The vertical singlet–triplet gap of tetracyanoethylene, by partitioning

Tetracyanoethylene, C₆N₄, has the SMILES N#CC(C#N)=C(C#N)C#N, whose order numbers its heavy atoms. It is held planar, with these (y, z) in Å and their images under y → −y and z → −z: N1 (−2.06, −2.20), C2 (−1.43, −1.22), C3 (−0.69, 0). Ĥ is the Coulomb Hamiltonian of 8 of its 10 valence π electrons (56 electrons in all are frozen) in 9 orbitals: π₂² π₃² π₄² π₅² of Hartree–Fock (RHF) in cc-pVDZ, and the 5 virtual π combinations closest to the STO-3G space. Its rounded integrals define a finite-basis problem, not the continuum one. Energies are in mEh, with totals counted from E(RHF) = −444.941 Eh. The Fock levels are π₂ −568, π₃ −539, π₄ −530, π₅ −434 (21% each on C3 and C6), π₆ −3 (28% each on C3 and C6), π₇ 238, π₈ 250, π₉ 308 and π₁₀ 414 (18% each on C3 and C6). Percentages are uncertified weights of orbitals on atoms and, below, of vectors in excitations i → a of the RHF determinant (only the largest are listed). The active orbitals are then relaxed to minimize the mean energy of the two states below (CASSCF), and keep their names.

Bound G = E(triplet) − E(singlet) between the lowest states of each spin in these orbitals (labels in D₂h), from growing sets of perturbatively selected configurations. Bounds are rounded outwards. Widths are taken from the printed bounds; other table entries, intermediate steps and diagnostics use unrounded values.

As an exception, the bounds on G come from the printed bounds on the two energies. The Ritz bound U is rounded up.

Each set starts from the heaviest configuration in its spin's lowest state, as found by an untimed diagonalization. The kept configurations give a Ritz bound U, with residual r. Replacing Ĥ's block among the others by anything smaller gives a lower bound, as a small Schur complement. Two choices are a flat floor q, and a scaled diagonal U + κ(D − U), with D each configuration's mean energy. The best q and κ are found from that whole block, and proved by Cholesky factorizations. For small r, the scaled bound is usually about U − e₂/κ, where e₂ = Σr²/(D − U) is the second-order correction.

The singlet (1368 ¹Ag states) starts from RHF's occupations. Its largest second-order terms are 9.44 (π₅² → π₆²), 5.69 (π₃ π₄ → π₇ π₈) and 4.41 (π₂ π₅ → π₆ π₉). With a residual norm of 297.23 and q = 161, the flat bound is 81.41 − √(79.59² + 297.23²) ≈ −226.3.
kept | ms | U | ‖r‖ | q | flat bound | e₂ | κ | scaled bound | state that limits κ
1 | 670 | 1.9 | 297 | 161 | −226.3 | 85.5 | 0.25 | −189.2 | 29% π₅² → π₆²
6 | 640 | −18.0 | 284 | 235 | −217.5 | 70.6 | 0.33 | −179.6 | 12% π₄² → π₆²
25 | 750 | −59.6 | 221 | 257 | −190.3 | 37.3 | 0.43 | −144.5 | 4.7% π₄² π₅ → π₆² π₉
90 | 660 | −97.4 | 107 | 540 | −119.8 | 5.52 | 0.47 | −111.1 | 3.3% π₂ π₅² → π₆ π₇²
251 | 860 | −101.3 | 75.1 | 544 | −112.3 | 2.56 | 0.51 | −107.1 | 2.5% π₄² π₅ → π₇² π₉
616 | 1400 | −104.21 | 25.9 | 589 | −105.33 | 0.262 | 0.62 | −104.67 | 2.2% π₂² π₄ → π₇² π₈
With 251 kept, the scaled bound is 2.6 under the uncertified −104.514, and the flat one 7.8. Plain U − e₂ is no bound: with 1 kept it gives −83.6, above that −104.514.

The triplet (1900 ³B₂u states) starts from π₅ → π₆. Its largest second-order terms are 6.07 (π₃ π₄ π₅ → π₆ π₇ π₈), 5.70 (π₃ → π₈) and 5.21 (π₃ π₅ → π₆ π₇). With a residual norm of 285.97 and q = 230, the flat bound is 172.79 − √(57.21² + 285.97²) ≈ −118.9.
kept | ms | U | ‖r‖ | q | flat bound | e₂ | κ | scaled bound | state that limits κ
1 | 1800 | 115.6 | 286 | 230 | −118.9 | 90.5 | 0.20 | −88.9 | 29% π₄ → π₇
7 | 1700 | 96.7 | 277 | 308 | −96.4 | 74.3 | 0.32 | −60.8 | 25% π₂ π₅ → π₆²
33 | 1900 | 67.5 | 253 | 348 | −101.0 | 53.8 | 0.40 | −51.4 | 11% π₂ π₅ → π₆²
113 | 1500 | 18.7 | 138 | 432 | −32.8 | 12.2 | 0.46 | −10.2 | 6.3% π₃ π₄ → π₆²
340 | 2000 | 8.5 | 89.9 | 688 | −6.0 | 4.20 | 0.55 | −0.3 | 2.3% π₂ π₄² π₅ → π₆ π₇ π₈ π₉
860 | 3700 | 4.4 | 49.8 | 1022 | 1.6 | 1.15 | 0.61 | 2.3 | 2.9% π₂ π₃ π₄² → π₇ π₈² π₉
With 340 kept, the scaled bound is 3.4 under the uncertified 3.054, and the flat one 9.1. Plain U − e₂ is no bound: with 1 kept it gives 25.1, above that 3.054. Ignoring the signs outside the kept 340, as Gershgorin's discs do, would cut κ from 0.55 to −0.60.

Factorizations show that no other symmetry of either spin in this space falls below its bound. Row by row, with the better lower bound, G lies in [−90.8, 304.8], [−42.8, 276.3], [8.2, 212.0], [87.2, 129.8], [101.0, 115.6] and [106.51, 109.07]. The last is [2.898, 2.968] eV, with a width of 2.4% of the uncertified |G| = 107.6 mEh. In this space the singlet is lower, as row 3 is the first to show.